Eight bosons on Haldane's sphere at 2l = 9 with softened Coulomb repulsion

N = 8 bosons share the 10 orbitals of one Landau level on a sphere, a finite shell with l = 9/2. That is the value 2l = (3/2) N − 3 of Jain's ν = 2/3 state. With n_m the number of pairs of angular momentum 2l − m (m even), and Haldane's pseudopotentials V_m as coefficients,
H = 0.5823 n₀ + 0.3551 n₂ + 0.2863 n₄ + 0.2563 n₆ + 0.2431 n₈.
These are the rounded values for 1/√(r² + 1) (in units of e²/εℓ) in the n = 0 Landau level, with r the chord in magnetic lengths ℓ and radius √(9/2). There is no neutralizing background. Bound the ground-state energy E.

Bounds are rounded outwards (lower ones down, upper ones up), and the certificate's constant down. Gaps come from the printed numbers, and the shares of the excess are rounded to sum to 100%.

The 5 numbers n_m ≥ 0 sum to 28. Spread evenly over the pair states they give 11.232, the mean energy of all 24,310 states. The occupations 2000400002 of the L_z orbitals give E ≤ 10.084. An unrestricted condensate (0.1 s) gives E ≤ 10.475. The best vector in 910 occupation states (30 ms) gives E ≤ 9.453. Gaps to the best upper bound are given as shares of the 1.779 gained below that mean.

Minimizing ⟨H⟩ over mean n_m, under conditions that every state obeys, bounds E from below. The rank-k density multipole has the square G_k = 8 + 2 Σ R_k(m) n_m ≥ 0, where the 6j symbol in R_k(m) = 10(−1)^m{9/2 9/2 9−m; 9/2 9/2 k} makes it a polynomial in x = (9 − m)(10 − m)/49.5 − 1: R₁ = x, R₂ = (99 x² + 2 x − 33)/64.
With G₁ alone, the minimum 8.937 has n₂ = 174/13 and n₄ = 190/13, where R₁ ≈ 0.131, −0.394 and G₁ = 0. Dually, with rounded multipliers, every V_m ≥ 0.3378 + 0.1310 R₁, and Σ R_k n_m ≥ −4, so E ≥ 28·0.3378 − 4·0.1310 ≥ 8.934.
With G₁ and G₂ alone, the minimum 9.153 has n₂ ≈ 20.94, n₄ = 4/91 and n₈ = 442/63, where R₂ ≈ −0.485, −0.288, 0.879 and G₁ = G₂ = 0. Dually, again with rounded multipliers, every V_m ≥ 0.3519 + 0.1431 R₁ + 0.0324 R₂, so E ≥ 28·0.3519 − 4·0.1755 ≥ 9.151.
With G₁, …, G₃ alone, the minimum 9.285 has n₀ ≈ 1.25, n₂ ≈ 17.34, n₆ ≈ 8.58 and n₈ = 46/55, where R₃ ≈ 0.294, −0.261, 0.092, −0.758 and G₁ = G₂ = G₃ = 0.
Each row gives the bound, and the multipole that its minimum violates most, both from unrounded n_m.
conditions | E ≥ | gap | worst multipole | time
G_k, k ≤ 1 | 8.937 | 29% | G₂ = −13 | <1 ms
G_k, k ≤ 2 | 9.153 | 17% | G₃ = −14 | <1 ms
G_k, k ≤ 3 | 9.285 | 9.4% | all ≥ 0 | <1 ms
Onsager's choice, subtracting the potential's own multipole expansion, gives 9.219 (gap 13%).

A rounded certificate for the full linear program subtracts
0.097 G₁ + 0.04 G₂ + 0.01 G₃
from H, leaving the constant −1.17600 and pair energies ≥ 0.37354. So E ≥ 28·0.37354 − 1.17600 ≥ 9.283. The best trial state's excess of 0.170 over that sits, by unrounded values, in G₂ (55%), G₃ (36%) and n₄ (7%), with the other 2% in smaller terms. The unrounded certificate, which isn't printed, proves the stronger 9.285.

In all, 9.285 ≤ E ≤ 9.453, with the lower bound from the unrounded certificate.

The mean n_m at each optimum, and the structure factor from all the unrounded n_m (uncertified):
m | x | spread evenly | linear program | best trial
0 | 0.82 | 9.67 | 1.25 | 2.63
2 | 0.13 | 7.64 | 17.34 | 13.27
4 | −0.39 | 5.60 | 0 | 4.06
6 | −0.76 | 3.56 | 8.58 | 7.04
8 | −0.96 | 1.53 | 0.84 | 1.00
G_k/8 for k = 1, …, 9, linear program: 0, 0, 0, 1.41, 3.80, 1.88, 0.92, 2.05, 1.81.
Best trial: 0.00, 0.29, 0.76, 1.36, 2.78, 1.79, 1.37, 2.06, 1.77.

Adding ⟨H⟩ ≤ 9.453 and extremizing each quantity proves that every ground state has 1.25 ≤ ⟨n₀⟩ ≤ 3.13, 9.17 ≤ ⟨n₂⟩ ≤ 17.49, 3.90 ≤ ⟨G₅⟩ ≤ 31.67 and G₁ ≤ 1.72. As L(L + 1) = 24.75 G₁, its angular momentum is L ≤ 6, out of a possible 36.